The saturation field of a Heisenberg magnet on a graph of five sites and six bonds

Site i has spin sᵢ and spin vector Sᵢ (ħ = 1). When −BΣᵢ Sᵢᶻ is added, the fully polarized state is a ground state exactly when B ≥ B*. Enclose B* for
  (a) H = S₁·S₂ + S₁·S₃ + S₂·S₃ + S₂·S₄ + S₃·S₄ + S₃·S₅, with all spins 1/2
  (b) H = S₁·S₂ + S₁·S₃ + 2S₂·S₃ + S₂·S₄ + S₃·S₄ + 2S₃·S₅, with spin 1/2 on sites 1, 3, 4 and 5; 1 on site 2
  (c) H = 2S₁·S₂ + S₁·S₃ + S₂·S₃ + 2S₂·S₄ + S₃·S₄ + S₃·S₅, with all spins 1/2
  (d) H = S₁·S₂ + S₁·S₃ + S₂·S₃ + S₂·S₄ + S₃·S₄ + S₃·S₅, with all spins 5/2

Bounds are rounded outwards (lower ones down, upper ones up). Percentages come from the rounded numbers as printed.

(a) Put nᵢ = sᵢ − Sᵢᶻ ≥ 0 and let J be the couplings. Counted from the polarized state, the energy is Σ Jnᵢnⱼ + Σ (B − Σⱼ Jsⱼ)nᵢ plus the transverse exchange. With |A|² = A†A, that exchange is the cross part of W/2, where
  W = (1/4)|S₃⁺ + 4S₅⁺|² + (1/3)|3S₁⁺ + S₂⁺ + S₃⁺|² + (1/3)|S₂⁺ + S₃⁺ + 3S₄⁺|² + (1/12)|4S₂⁺ + S₃⁺|².
The rest of W is Σ κᵢSᵢ⁻Sᵢ⁺, and Sᵢ⁻Sᵢ⁺ = nᵢ(2sᵢ + 1 − nᵢ) ≤ 2sᵢnᵢ. Both W and Σ Jnᵢnⱼ are nonnegative and can be dropped. So no number of flips lowers the energy once B ≥ Σⱼ Jsⱼ + κᵢsᵢ at every site:
site | Σⱼ Jsⱼ | κᵢ | field
1 | 1 | 3 | 5/2
2 | 3/2 | 1/3 + 1/3 + 4/3 = 2 | 5/2
3 | 2 | 1/4 + 1/3 + 1/3 + 1/12 = 1 | 5/2
4 | 1 | 3 | 5/2
5 | 1/2 | 4 | 5/2
So B* ≤ 5/2.

One magnon, made by Σ uᵢSᵢ⁻, lowers the energy if B < Σ Jsᵢsⱼ(uᵢ − uⱼ)²/Σ sᵢuᵢ². With u = (−1, −1, 4, −1, −1),
  B* ≥ [5²]/[2·1² + (1/2)·4²] = 5/2 = 2.5. The bounds meet, so B* = 5/2 = 2.5.

(b) Now
  W = (1/2)|S₃⁺ + 4S₅⁺|² + (1/7)|7S₁⁺ + S₂⁺ + S₃⁺|² + (1/7)|S₂⁺ + S₃⁺ + 7S₄⁺|² + (1/238)|24S₂⁺ + 17S₃⁺|² + (5/17)|S₂⁺|².
It is enough that B reach these fields:
site | Σⱼ Jsⱼ | κᵢ | field
1 | 3/2 | 7 | 5
2 | 2 | 1/7 + 1/7 + 288/119 + 5/17 = 3 | 5
3 | 4 | 1/2 + 1/7 + 1/7 + 17/14 = 2 | 5
4 | 3/2 | 7 | 5
5 | 1 | 8 | 5
So B* ≤ 5.

With u = (0, −3, 8, 0, −2),
  B* ≥ [3² + (1/2)·8² + 11² + (1/2)·10²]/[3² + (1/2)·8² + (1/2)·2²] = 212/43 ≥ 4.9302.

Hence 4.9302 ≤ B* ≤ 5, a gap of 1.4% of the lower bound. Numerically (uncertified) B* ≈ 4.9483, so the upper bound has 74% of the slack.

(c) Now
  W = (1/6)|S₃⁺ + 6S₅⁺|² + (1/4)|4S₁⁺ + 2S₂⁺ + S₃⁺|² + (1/4)|2S₂⁺ + S₃⁺ + 4S₄⁺|² + (7/3)|S₃⁺|².
It is enough that B reach these fields:
site | Σⱼ Jsⱼ | κᵢ | field
1 | 3/2 | 4 | 7/2
2 | 5/2 | 1 + 1 = 2 | 7/2
3 | 2 | 1/6 + 1/4 + 1/4 + 7/3 = 3 | 7/2
4 | 3/2 | 4 | 7/2
5 | 1/2 | 6 | 7/2
So B* ≤ 7/2.

With u = (−1, 2, 0, −1, 0),
  B* ≥ [3² + (1/2)·1² + (1/4)·2²]/[1² + (1/2)·2²] = 7/2 = 3.5. The bounds meet, so B* = 7/2 = 3.5.

(d) Now
  W = (1/4)|S₃⁺ + 4S₅⁺|² + (1/3)|3S₁⁺ + S₂⁺ + S₃⁺|² + (1/3)|S₂⁺ + S₃⁺ + 3S₄⁺|² + (1/12)|4S₂⁺ + S₃⁺|².
It is enough that B reach these fields:
site | Σⱼ Jsⱼ | κᵢ | field
1 | 5 | 3 | 25/2
2 | 15/2 | 1/3 + 1/3 + 4/3 = 2 | 25/2
3 | 10 | 1/4 + 1/3 + 1/3 + 1/12 = 1 | 25/2
4 | 5 | 3 | 25/2
5 | 5/2 | 4 | 25/2
So B* ≤ 25/2.

With u = (−1, −1, 4, −1, −1),
  B* ≥ [25·5²]/[10·1² + (5/2)·4²] = 25/2 = 12.5. The bounds meet, so B* = 25/2 = 12.5.